Branching on symmetry in a 2-RDM bound: 8 electrons in 7 orbitals of the molecule CN1B=C1 with its C1–N bond stretched to 1.95 Å

The molecule C₂H₄BN (SMILES CN1B=C1, with its heavy atoms numbered from the left), with its C1–N bond stretched from 1.42 to 1.95 Å. Bond lengths in Å: N–B 1.47; N–C4 1.27. We keep 8 electrons in 7 localized RHF/6-31G orbitals, and freeze the other 20. Filled in the mean field: 1 = sp(N) + sp(B), 2 = σ(C1–N), 3 = π(N–C4), 4 = sp(B). Empty: 5 = σ*(C1–N), 6 = π*(N–C4), 7 = p(B).

H = Σ h_pq E_pq + ½ Σ (pq|rs)(E_pq E_rs − δ_qr E_ps), where E_pq = a_p†a_q + b_p†b_q, and a and b annihilate up and down electrons. Our bounds are for this finite model, defined by these rounded integrals, with h_pq = h_qp, (pq|rs) = (qp|rs) = (rs|pq) and all others zero. Repulsion integrals under 10 were replaced by their mean field. All energies are in millihartree.
h11 = −3957, h22 = −3428, h33 = −3319, h44 = −2346, h55 = −2511, h66 = −2698, h77 = −2458, h12 = 13, h14 = −71, h15 = 152, h24 = 35, h25 = 647, h36 = −524, h37 = 205, h67 = 246
(11|11) = 733, (11|22) = 496, (11|33) = 493, (11|44) = 301, (11|55) = 407, (11|66) = 432, (11|77) = 364, (22|22) = 578, (22|33) = 431, (22|44) = 220, (22|55) = 504, (22|66) = 383, (22|77) = 279, (33|33) = 496, (33|44) = 262, (33|55) = 348, (33|66) = 477, (33|77) = 334, (44|44) = 509, (44|55) = 181, (44|66) = 244, (44|77) = 436, (55|55) = 558, (55|66) = 316, (55|77) = 224, (66|66) = 538, (66|77) = 311, (77|77) = 470
(12|12) = 51, (13|13) = 45, (15|15) = 27, (16|16) = 34, (23|23) = 23, (25|25) = 141, (26|26) = 14, (35|35) = 10, (36|36) = 136, (37|37) = 42, (47|47) = 77, (56|56) = 10, (67|67) = 20
(11|12) = −21, (11|15) = −41, (11|25) = −143, (11|36) = 146, (11|37) = −50, (11|67) = −50, (22|12) = 39, (22|15) = −33, (22|25) = −97, (22|36) = 113, (22|37) = −65, (22|67) = −47, (33|12) = −11, (33|15) = −22, (33|25) = −114, (33|36) = 61, (33|37) = −60, (33|67) = −29, (44|12) = −38, (44|25) = −37, (44|37) = 52, (55|12) = 50, (55|15) = −16, (55|25) = 10, (55|36) = 85, (55|37) = −53, (55|67) = −36, (66|12) = −12, (66|15) = −19, (66|25) = −98, (66|36) = −24, (66|37) = −62, (77|12) = −40, (77|25) = −59, (77|36) = 20, (77|37) = 44
(12|15) = −25, (12|36) = 13, (12|37) = −14, (13|16) = 37, (13|23) = 11, (13|26) = 11, (13|27) = −11, (13|47) = 13, (13|56) = −10, (15|25) = 31, (15|36) = −20, (15|37) = 12, (16|23) = 12, (16|26) = 11, (16|27) = −10, (16|47) = 10, (23|26) = 17, (23|35) = −13, (23|56) = −13, (25|36) = −51, (25|37) = 27, (25|67) = 22, (26|35) = −11, (26|56) = −10, (34|47) = 18, (36|37) = −23, (36|67) = −48, (37|67) = 14

We want a narrow window on the energy E of the lowest singlet. Does symmetry help more than further positivity conditions? The variational 2-RDM (two-electron reduced density matrix) lower bound, or bootstrap, is a semidefinite program. Its unknowns are the one- and two-body moments (expectation values), and it minimizes ⟨H⟩ under conditions that the true state meets. The moments that it finds, the minimizer, need not be those of any state. They can be taken real, and averaged over spin rotations and the changes of orbitals' signs that leave H unchanged. We start with the sum rules ⟨N⟩ = 8, ⟨E_pq N⟩ = 8⟨E_pq⟩ and ⟨S²⟩ = 0, and with ⟨O†O⟩ ≥ 0 for every O that removes two electrons (the P condition), adds two (Q) or moves one (G). Our plan from the start is to branch on a symmetry. In the first step we compare that with some cheap conditions, and then we set a target for the gap. At each later step we try further conditions, going on to larger ones, up to a limit, if none gains much. We shortlist them by their results, and from that list keep the cheapest that meets the target, or else the cheapest that gains at least three quarters as much as the best.

For orbital 1, say, α1 = a1†a1, β1 = b1†b1, α1′ = 1 − α1, n1 = E11, m1 = 2 − n1, and s1 projects on single occupation. A configuration lists the number of electrons in each orbital. The upper bound comes from a trial state, here the lowest singlet eigenvector, at −15280.066. Its main configurations, with their weights rounded down, are 2222000 91.0%, 2220002 3.2%, 2202020 2.4%, 2022200 1.5%, 2112110 0.44%, 2202011 0.17%. Numbers are computed in floating point unless they are called proved. Proved bounds are rounded outwards. Unproved energies and gains can be off by 1 in their last digit, as we round them so that they add up. Working uses the printed numbers, an expectation value given without working uses the unrounded moments, and a 0 may be a small number rounded.

Step 1. P, Q and G give −15288.394, which leaves a gap of 8.328. We show a few of the moments, rounded, in units of 10⁻⁴. We mostly pick ones that differ a lot from the trial state's, or that a test below depends on.
moment | meaning | trial state | minimizer
m2n5 | holes in σ(C1–N) times electrons in σ*(C1–N) | 752 | 906
m3m4 | holes in π(N–C4) times holes in sp(B) | 48 | 828
m4n5 | holes in sp(B) times electrons in σ*(C1–N) | 38 | 893
m4n6 | holes in sp(B) times electrons in π*(N–C4) | 65 | 812
n5n7 | electrons in σ*(C1–N) times electrons in p(B) | 54 | 894
E73 | an electron from π(N–C4) to p(B) | −325 | −125
E73² | a pair from π(N–C4) to p(B) | −514 | −1252
Against the trial state, the minimizer changes the terms of H that move no electrons by +12.38. Among the others, it saves most on moving an electron from π(N–C4) to p(B) (−3.88), then a pair from π(N–C4) to p(B) (−3.10), then a pair from σ(C1–N) to σ*(C1–N) (−2.76).
With K = n5 + n6 + n7 electrons excited, ⟨K(K − 1)⟩/⟨K⟩ would be 1 for double excitations alone. It is 1.11 in the trial state and 2.64 in the minimizer, whose excitations come in larger bunches.

To find the numbered tests, we scan thousands of simple inequalities at the minimizer, and pick a few that it breaks, favouring short ones with a large estimated gain.

(1) X = α2′ + α4′ − α5 takes integer values, so X(X − 1) ≥ 0.
⟨½X(X − 1)⟩ = ⟨α5 + α2′α4′ − α2′α5 − α4′α5⟩ = 275 + 172 − 241 − 234 = −28, which is impossible. The trial state gives 15.3. Mixing in 28/43.3 ≈ 65% of the trial state would repair it, so alone it can close at most that much of the gap.

Erdahl's T1 condition is ⟨O†O + OO†⟩ ≥ 0 for any sum O of products of three annihilators. The three-body terms cancel. T2 is like T1, but for products of a creator followed by two annihilators. Braces limit O to some orbitals. Three sets in braces give the orbitals for each of O's three factors. We can ask that a few orbitals have a positive reduced density matrix, with only the electron numbers and spins that the other orbitals can complete. Its higher moments are new unknowns, shared with any other condition on those orbitals.
A condition's cost is its number of Lagrange multipliers: one for an equation or inequality, and r(r + 1)/2 for each spin block with r rows, which makes 3724 for P, Q and G. Its least eigenvalue is that of its matrix at the current minimizer, in the moments' units, with a row for each distinct product of operators. Its gain is the rise in the bound when we add it and solve again. A density matrix has a row for each allowed state. Higher moments are chosen to make the least eigenvalue as large as possible, even where kept conditions share them.
To search for good orbitals for a type of condition, we estimate the gains of many choices, solve with up to three of the most promising, and list the best. Other candidates may just take the orbitals of a numbered test. In all we solve with 9 conditions, and list 4.
condition | cost | least eigenvalue | gain
(1) alone | 1 | – | 0.080
density matrix of {3,5} | 15 | −9.5 | 0.052
T2 on {3,5} | 39 | −22 | 0.036
T1 on {6,7}{3,4,6}{3,4,7} | 181 | −112 | 1.770

Now consider symmetry. Every term of H changes the number of electrons in {3,6,7} by an even amount, so an eigenstate can be taken to have a definite parity there, which is that of the number of singly occupied orbitals.
{3,6,7} is even in the trial state, which requires four inequalities. The minimizer does worst on s3 − s6 + s7 ≥ 0, with ⟨s3 − s6 + s7⟩ = 28 − 172 + 14 = −130, which shows that it mixes in the other parity.

We can add the density matrix of such a set with both parities, or branch: solve once with only its even states and once with only its odd ones, and take the lower of the two bounds.
orbitals | both parities | even | odd | gain
{3,6,7} | −15286.020 | −15285.910 | −15152.363 | 2.484
As planned, we branch on {3,6,7}, which gains more than the best of the conditions above, though we put a low cap on their cost. The density matrix with both parities already gives 2.374 of that gain. Adding all of T1 instead would gain 5.493 at a cost of 6958. The odd branch is already above the trial state, so only the even one needs more work, and its gap is 5.844. We set a target of 0.7. From now on, a density matrix keeps only the states that can occur in that branch.

Step 2.
moment | meaning | trial state | minimizer
m4n5 | holes in sp(B) times electrons in σ*(C1–N) | 38 | 870
n5n7 | electrons in σ*(C1–N) times electrons in p(B) | 54 | 846
E52² | a pair from σ(C1–N) to σ*(C1–N) | −2537 | −2733
E63² | a pair from π(N–C4) to π*(N–C4) | −3146 | −3324
E74² | a pair from sp(B) to p(B) | −3614 | −3721
⟨K(K − 1)⟩/⟨K⟩ is 2.17, against 1.11 in the trial state.

(2) This tests the amplitude for moving a pair from sp(B) to p(B) with the T1 operators u = a4b4a5 and v = a5a7b7, writing (u,v) for ⟨u†v + vu†⟩.
(u,u) = ⟨α4β4α5 + α4′β4′α5′⟩ = ⟨α5 + α4′β4′ − α4′α5 − β4′α5⟩ = 264 + 371 − 230 − 205 = 200
(v,v) = ⟨α5α7β7 + α5′α7′β7′⟩ = ⟨1 − α5 − α7 − β7 + α5α7 + α5β7 + α7β7⟩ = 10000 − 264 − 417 − 417 + 209 + 215 + 389 = 9715
(u,v) = ⟨a7†b7†b4a4⟩ = −1861
For O = 5u + v, (O,O) = 25(200) + 9715 + 10(−1861) = −3895, which is impossible. The trial state gives 4946. So alone it can close at most 3895/8841 ≈ 44% of the gap.

T2′ extends T2 by letting each of its two squares add its own single annihilators, on any of the same orbitals, to O. Doublet or quartet limits O to that spin.
We solve with 29 conditions, and list 12. From a long list like this one we also drop some at random, but never the best of all.
condition | cost | least eigenvalue | gain
(2) alone | 1 | – | 0.136
density matrix of {4,5,7} | 105 | −18 | 0.446
T2′ on {4,7}†{5}{4,7} | 115 | −148 | 0.137
T1 on {6,7}{3,4,6}{3,4,7} | 181 | −16 | 0.181
density matrices of {2,4,7} and {4,5,7} | 210 | −18 | 0.452
(2) for every choice of orbitals | 210 | – | 0.136
T1 on {2,4,5,7} | 220 | −156 | 0.184
T1 on {1,5,6}{2,5,6}{2,3,5,6} | 551 | −36 | 0.905
T2′ on {4,5,7} | 606 | −254 | 0.312
T1 on {1,2,5}{1,2,5}{2,3,5,6,7} | 685 | −51 | 0.967
T1 on {1,2,3,5,6} | 875 | −37 | 1.035
quartet T2 on {2,4,5,6,7}†{2,4,5,7}{3,4,5,7} | 1275 | −170 | 0.456
We keep T1 on {1,5,6}{2,5,6}{2,3,5,6}, and the gap falls to 4.939.

Step 3.
moment | meaning | trial state | minimizer
m4n5 | holes in sp(B) times electrons in σ*(C1–N) | 38 | 772
n5n7 | electrons in σ*(C1–N) times electrons in p(B) | 54 | 776
E52² | a pair from σ(C1–N) to σ*(C1–N) | −2537 | −2651
E63² | a pair from π(N–C4) to π*(N–C4) | −3146 | −3260
E74² | a pair from sp(B) to p(B) | −3614 | −3729
⟨K(K − 1)⟩/⟨K⟩ is 2.06, against 1.11 in the trial state.

(3) This tests the amplitude for moving a pair from sp(B) to p(B) with the T2 operators u = b5†a7b7 and v = b5†a4b4.
(u,u) = ⟨β5′α7β7 + β5α7′β7′⟩ = ⟨β5 − β5α7 − β5β7 + α7β7⟩ = 265 − 190 − 198 + 391 = 268
(v,v) = ⟨α4β4β5′ + α4′β4′β5⟩ = ⟨1 − α4′ − β4′ − β5 + α4′β4′ + α4′β5 + β4′β5⟩ = 10000 − 402 − 402 − 265 + 375 + 181 + 205 = 9692
(u,v) = ⟨a7†b7†b4a4⟩ = −1865
For O = 5u + v, (O,O) = 25(268) + 9692 + 10(−1865) = −2258, which is impossible. The trial state gives 5105.

A triangle inequality says that the probabilities of an occupation pattern on three spin orbitals and of its opposite have a nonnegative sum.
We solve with 21 conditions, and list 10.
condition | cost | least eigenvalue | gain
density matrices of {2,4,5}, {2,4,7} and {4,5,7} | 315 | −16 | 0.533
T1 on {5,7}{2,4,7}{2,3,4,7} | 396 | −120 | 0.196
T2′ on {4,5,7}†{4,5}{4,7} | 423 | −110 | 0.256
T2 on {4,5,7} | 423 | −149 | 0.180
T2′ on {4,5,7} | 606 | −210 | 0.257
all triangle inequalities | 728 | −3.6 | 0.004
T1 on {1,2,3,4,7} | 875 | −106 | 0.301
T1 on {1,2,3,4,6,7} | 2695 | −121 | 1.198
T2′ on {2,4,5,6,7}†{4,7}{4,5,6,7} | 2810 | −224 | 0.456
T1 on {5,6,7}{3,4,5,6,7}{1,2,3,4,6,7} | 3646 | −138 | 0.976
We keep T1 on {1,2,3,4,6,7}, and the gap falls to 3.741.

Step 4. The unit is now 10⁻⁵.
moment | meaning | trial state | minimizer
m1m2 | holes in orbital 1 times holes in σ(C1–N) | 121 | 594
m2n5 | holes in σ(C1–N) times electrons in σ*(C1–N) | 7515 | 8360
m4n5 | holes in sp(B) times electrons in σ*(C1–N) | 377 | 4788
n5n7 | electrons in σ*(C1–N) times electrons in p(B) | 542 | 4679
E62E53 | electrons from σ(C1–N) to π*(N–C4) and from π(N–C4) to σ*(C1–N) | 1362 | 3184
Against the trial state, the minimizer changes the terms of H that move no electrons by +6.74. Among the others, it saves most on moving two electrons from σ(C1–N) and π(N–C4) to σ*(C1–N) and π*(N–C4) (−1.28), then a pair from σ(C1–N) to σ*(C1–N) (−1.14), then a pair from π(N–C4) to π*(N–C4) (−1.04).
⟨K(K − 1)⟩/⟨K⟩ is 1.70, against 1.11 in the trial state.

(4) This tests the amplitude for moving an electron from orbital 1 to σ(C1–N) with the T2 operators u = b1†a2a5, v = b1†a1a5 and w = b2†a1a5.
(u,u) = ⟨β1′α2α5 + β1α2′α5′⟩ = ⟨α2′ − β1′α2′ + β1′α5 − α2′α5⟩ = 2277 − 144 + 186 − 2233 = 86
(v,v) = ⟨α1β1′α5 + α1′β1α5′⟩ = ⟨α1′ − α1′β1′ − α1′α5 + β1′α5⟩ = 366 − 134 − 261 + 186 = 157
(w,w) = ⟨α1β2′α5 + α1′β2α5′⟩ = ⟨α1′ − α1′β2′ − α1′α5 + β2′α5⟩ = 366 − 144 − 261 + 1947 = 1908
(u,v) = ⟨−a2†a1 + a2†a1β1′ + a2†a1α5⟩ = −(−259) + (−79) + (−320) = −140
(u,w) = ⟨−a2†b2†b1a1⟩ = −367
(v,w) = ⟨b2†b1α1′ − b2†b1α5⟩ = −79 − (−222) = 143
For O = 7u + 4v + w, (O,O) = 49(86) + 16(157) + 1908 + 56(−140) + 14(−367) + 8(143) = −3200, which is impossible. The trial state gives 5291.

We solve with 11 conditions, and list 7.
condition | cost | least eigenvalue | gain
(4) for every choice of orbitals | 210 | – | 0.041
density matrix of {4,5,6,7} | 861 | −24 | 0.357
density matrices of {1,4,5,7} and {4,5,6,7} | 1727 | −24 | 0.414
T2′ on {4,5,6,7} | 2928 | −791 | 0.193
T1 on {5,6,7}{3,4,5,6,7}{1,2,3,4,6,7} | 3646 | −322 | 0.272
all of T1 | 6958 | −482 | 1.081
quartet T2 on {2,3,4,5,6,7}†{1,3,4,5,6,7}{2,3,4,5,6,7} | 8001 | −402 | 1.140
We keep all of T1, and the gap falls to 2.660.

Step 5. The unit is now 10⁻⁴.
moment | meaning | trial state | minimizer
m2m4 | holes in σ(C1–N) times holes in sp(B) | 39 | 324
m4n5 | holes in sp(B) times electrons in σ*(C1–N) | 38 | 361
n5n7 | electrons in σ*(C1–N) times electrons in p(B) | 54 | 341
E52² | a pair from σ(C1–N) to σ*(C1–N) | −2537 | −2621
E63² | a pair from π(N–C4) to π*(N–C4) | −3146 | −3205
⟨K(K − 1)⟩/⟨K⟩ is 1.52, against 1.11 in the trial state.

We solve with 9 conditions, and list 5.
condition | cost | least eigenvalue | gain
T1 on {1,2,3,4,5,6} | 2695 | 0.75 | 0.000
T2′ on {1,2,4,7} | 2928 | −47 | 0.055
quartet T2 on {2,3,4,5,6,7}†{1,3,4,5,6,7}{2,3,4,5,6,7} | 8001 | −9.6 | 0.407
T2′ on {1,2,3,5,6} | 10455 | −14 | 0.202
T2′ on {1,2,3,5,6,7}†{1,2,5,6}{1,2,3,5,7} | 23271 | −50 | 1.219
We keep T2′ on {1,2,3,5,6,7}†{1,2,5,6}{1,2,3,5,7}, and the gap falls to 1.441.

Step 6.
moment | meaning | trial state | minimizer
m4 | holes in sp(B) | 711 | 761
m4n5 | holes in sp(B) times electrons in σ*(C1–N) | 38 | 90
n5n7 | electrons in σ*(C1–N) times electrons in p(B) | 54 | 113
E74² | a pair from sp(B) to p(B) | −3614 | −3691
E52E73 | electrons from σ(C1–N) to σ*(C1–N) and from π(N–C4) to p(B) | −645 | −725

We solve with 5 conditions, and list 4.
condition | cost | least eigenvalue | gain
density matrix of {1,2,4,5} | 462 | −0.25 | 0.043
density matrices of {1,2,3,4} and {1,2,4,5} | 1328 | −0.25 | 0.047
T2′ on {2,3,5,6,7} | 10455 | −1.0 | 0.029
T2′ on {1,2,3,4,6,7}†{1,2,3,4,6,7}{1,2,3,5,6,7} | 51957 | −20 | 0.787
We keep T2′ on {1,2,3,4,6,7}†{1,2,3,4,6,7}{1,2,3,5,6,7}, and the gap falls to 0.654.

That meets the target. Without branching, the same additions and the density matrix of {3,6,7} with both parities would leave 0.655. For comparison, the even branch would leave 2.660 with all of T1 at a cost of 6958, or 0.306 with all of T2′ at a cost of 74781.

For the conditions that we kept, the Lagrange multipliers write H as a constant plus terms with nonnegative expectation values (a sum-of-squares certificate, too long to print). Rounding them and the trial state, checking in exact arithmetic and rounding the result outwards proves that the odd branch is at least −15152.363, and that −15280.720 ≤ E ≤ −15280.066.
Evaluating the certificate in the trial state shows where the remaining gap is, rounded so as to add up: 0.024 in P, 0.029 in Q, 0.174 in G, 0.002 in the density matrix of {3,6,7}, 0.060 in all of T1, 0.092 in T2′ on {1,2,3,5,6,7}†{1,2,5,6}{1,2,3,5,7} and 0.273 in T2′ on {1,2,3,4,6,7}†{1,2,3,4,6,7}{1,2,3,5,6,7}. The other conditions have under 0.001 each.